Anisotropic two-photon Rabi model: lowest level of a sector

A doublet (σz = ±1, σ₊ = σ₋† = |↑⟩⟨↓|) couples to an untruncated oscillator a. In units of a's quantum,
H = a†a + σz + 0.2(a²σ₊ + a†²σ₋) + 0.25(a†²σ₊ + a²σ₋).
Enclose the lowest energy E among the states that H connects to |0,↓⟩ (no quanta).

Bounds are rounded outwards (lower ones down, upper ones up). Gaps, misses and percentage errors come from the printed numbers.

a²σ₊ annihilates |0,↓⟩, and a†²σ₊ and a†²σ₋ alternately generate |0,↓⟩, |2,↑⟩, |4,↓⟩, |6,↑⟩, |8,↓⟩, …. In this chain d(n) = ⟨n|H|n⟩ and β(n) = ⟨n−1|H|n⟩², counting sites from 0.
|4j,↓⟩: d(2j) = 4j − 1, β(2j) = 0.04(4j)(4j−1).
|4j+2,↑⟩: d(2j+1) = (4j+2) + 1 = 4j + 3, β(2j+1) = 0.0625(4j+2)(4j+1).
Thus d = −1, 3, 3, 7, 7, 11, 11, 15, … and β = 0, 0.125, 0.48, 1.875, 2.24, 5.625, 5.28, 11.375, ….

For any weight q > 0, a link can lower the energy by at most qψ(n)² + (β/q)ψ(n−1)², by a completed square. So H ≥ diag R, with R(n) = d(n) − q(n) − β(n+1)/q(n+1) and q(0) = 0. The weights q(2j) = 0.625(4j) and q(2j+1) = 0.625(4j+2) give
R(2j) = 4j − 1 − 0.625(4j) − 0.1(4j+1) = 1.1j − 1.1,
R(2j+1) = 4j + 3 − 0.625(4j+2) − 0.064(4j+3) = 1.244j + 1.558.
So R = −1.1, 1.558, 0, 2.802, 1.1, … and E ≥ R(0) = −1.1.

Now keep sites 0 to 3 exact. Beyond site 3, R(n) ≥ R(4) = 1.1 ≥ x = −1.0322, so there the pivots of H − x, eliminated inwards by p(n) = d(n) − x − β(n+1)/p(n+1), are at least q(n). From q(4) = 5, rounding down:
p(3): 8.0322 − 2.24/5 → 7.5842
p(2): 4.0322 − 1.875/7.5842 → 3.7849
p(1): 4.0322 − 0.48/3.7849 → 3.9053
p(0): 0.0322 − 0.125/3.9053 → 0.0001
All are positive, so E ≥ −1.0322. The state ψ = (200, −18, 3, −1) has Σψ² = 40334 and Σdψ² = −40000 + 972 + 27 + 7 = −38994, and the links subtract 2(3600√0.125 + 54√0.48 + 3√1.875) ≥ 2628.6, so ⟨H⟩ ≤ (−38994 − 2628.6)/40334 ≤ −1.0319.

The coupling lowers the level by S = d(0) − E ≈ 0.0320. Each row is a separate certificate, whose pivots keep more digits than the worked ones.
last site kept | lower (pivots) | upper (chain cut there) | gap/S | time
1 | −1.0326 | −1.0310 | 0.050 | 4 ms
2 | −1.03209 | −1.03194 | 0.0047 | 4 ms
3 | −1.0320088 | −1.0320049 | 1.2e-4 | 4 ms
4 | −1.03200757 | −1.03200726 | 9.7e-6 | 5 ms
5 | −1.0320074172 | −1.0320074074 | 3.1e-7 | 4 ms

The bound −1.1 misses by 212% of S, of which 32% is ⟨R⟩ − R(0) and 68% the dropped squares. Uncertified, ⟨a†a⟩ ≈ 0.0174 and ⟨σz⟩ ≈ −0.984.

Second-order perturbation theory about site 0 gives −1 − 0.125/4 ≈ −1.031250, which is too high by 2.4% of S. Fourth order adds (0.125/4²)(0.125/4 − 0.48/4) ≈ −0.000693, and the sum, −1.031943, is too high by 0.20% of S. Without the odd links (rotating-wave approximation) the lowest level is the unpaired |0,↓⟩, at −1, which is too high by 100% of S.

With the couplings scaled by λ, new round weights, and the miss and S taken from each row's upper bound:
λ | bound from the least R | E | its miss/S
0.25 | −1.00625 | [−1.00196, −1.00195] | 221%
0.5 | −1.02500 | [−1.00786, −1.00785] | 218%
1.5 | −1.1875 | [−1.0747, −1.0746] | 151%
2 | −1.400 | [−1.143, −1.142] | 182%